Building the Kantorovich potential of seven electrons on 8 sites of a triangular lattice

A finite lattice model has seven electrons, at most two per site. Along two unit vectors at 60°, the sites are A (1,0), B (2,0), C (3,0), D (0,1), E (1,1), F (2,1), G (0,2), H (1,2):

   A B C
  D E F
   G H

The Coulomb pair energy 60/r is rounded to w = 60, 35, 30, 23 at squared distances r² = 1, 3, 4, 7. A pair on one site has w = 180. The mean occupations are ρ = A 0.8, B 1.2, C 0.2, D 0.6, E 1.8, F 1, G 0.6, H 0.8. A plan is a mixture of configurations (lists of occupied sites) with these means, and V is the least mean repulsion of any plan. No quantum state with these occupations has less.

The pair energies are
    A   B   C   D   E   F   G   H
A 180  60  30  60  60  35  35  30
B     180  60  35  60  60  30  35
C         180  23  35  60  23  30
D             180  60  30  60  35
E                 180  60  60  60
F                     180  35  60
G                         180  60
H                             180

Given any potential u on the sites, call a configuration's repulsion minus its sum of u its net energy. If c is the lowest of the 1016 net energies, averaging gives V ≥ c + Σ u_i ρ_i. Start from the Hartree potential Σ_j w_ij ρ_j, rounded: u = A 446, B 511, C 307, D 405, E 631, F 487, G 404, H 441. The lowest is ABDEEFH, with c = 1220 − 446 − 511 − 405 − 631 − 631 − 487 − 441 = −2332, so V ≥ −2332 + 3492.4 = 1160.4.

If every lowest configuration has at most k electrons in a set S, but ρ(S) > k, raising u on S by δ gains δ(ρ(S) − k), until a fuller configuration ties. Each step scans many sets for an S with a large gain. It lists the configurations that are lowest, then one that ties with them soonest and its present net energy.
1. S = BC has ρ = 1.4 but gets 1 from ABDEEFH. BBDEEFH has 2 there, at 1345 − 511 − 511 − 405 − 631 − 631 − 487 − 441 = −2272, so δ = 60. Now u = (446, 571, 367, 405, 631, 487, 404, 441), c = −2392, V ≥ 1184.4.
2. S = CDG has ρ = 1.4 but gets 1 from ABDEEFH, BBDEEFH. ABCEEFG has 2 there, at 1158 − 446 − 571 − 367 − 631 − 631 − 487 − 404 = −2379, so δ = 13. Now u = (446, 571, 380, 418, 631, 487, 417, 441), c = −2405, V ≥ 1189.6.
3. S = DG has ρ = 1.2 but gets 1 from ABCEEFG, ABDEEFH, BBDEEFH. BBDEFGH has 2 there, at 1140 − 571 − 571 − 418 − 631 − 487 − 417 − 441 = −2396, so δ = 9. Now u = (446, 571, 380, 427, 631, 487, 426, 441), c = −2414, V ≥ 1191.4.
4. S = AGH has ρ = 2.2 but gets at most 2 from ABCEEFG, ABDEEFH, BBDEEFH, BBDEFGH. ABEEFGH has 3 there, at 1220 − 446 − 571 − 631 − 631 − 487 − 426 − 441 = −2413, so δ = 1. Now u = (447, 571, 380, 427, 631, 487, 427, 442), c = −2416, V ≥ 1191.6.

The lowest configurations can now be mixed into ρ, and such a plan attains the bound:
probability | configuration | repulsion | sum of u
0.4 | ABDEEFH | 1220 | 3636
0.2 | ABCEEFG | 1158 | 3574
0.2 | ABEEFGH | 1220 | 3636
0.2 | BBDEFGH | 1140 | 3556
Hence V = 0.4·1220 + 0.2·1158 + 0.2·1220 + 0.2·1140 = 1191.6, which is 554.32 below the mean field, ½Σ_ij w_ij ρ_i ρ_j = 1745.92. Relative to that 554.32, the gap was 5.6% initially, 1.3% after step 1, 0.36% after step 2 and 0.036% after step 3.

Since c doesn't depend on ρ, the same u is a tangent bound for every other density:
charge moved | tangent bound | exact | an optimal plan
0.2 from C to D | 1191.6 + 0.2·47 = 1201 | 1203 | 0.4 ABDEEFH + 0.2 ABDEFGH + 0.2 ABEEFGH + 0.2 BBDEEFG
0.2 from F to E | 1191.6 + 0.2·144 = 1220.4 | 1223.6 | 0.4 ABDEEFH + 0.2 ABCEEGH + 0.2 ABEEFGH + 0.2 BBDEEFG
0.2 from F to H | 1191.6 − 0.2·45 = 1182.6 | 1184.6 | 0.4 ABDEEFH + 0.2 ABCEEGH + 0.2 ABEEFGH + 0.2 BBDEFGH
0.6 from A to H | 1191.6 − 0.6·5 = 1188.6 | 1246.6 | 0.4 BDEEFHH + 0.2 ABEEFGH + 0.2 BBDEFGH + 0.2 BCEEFGH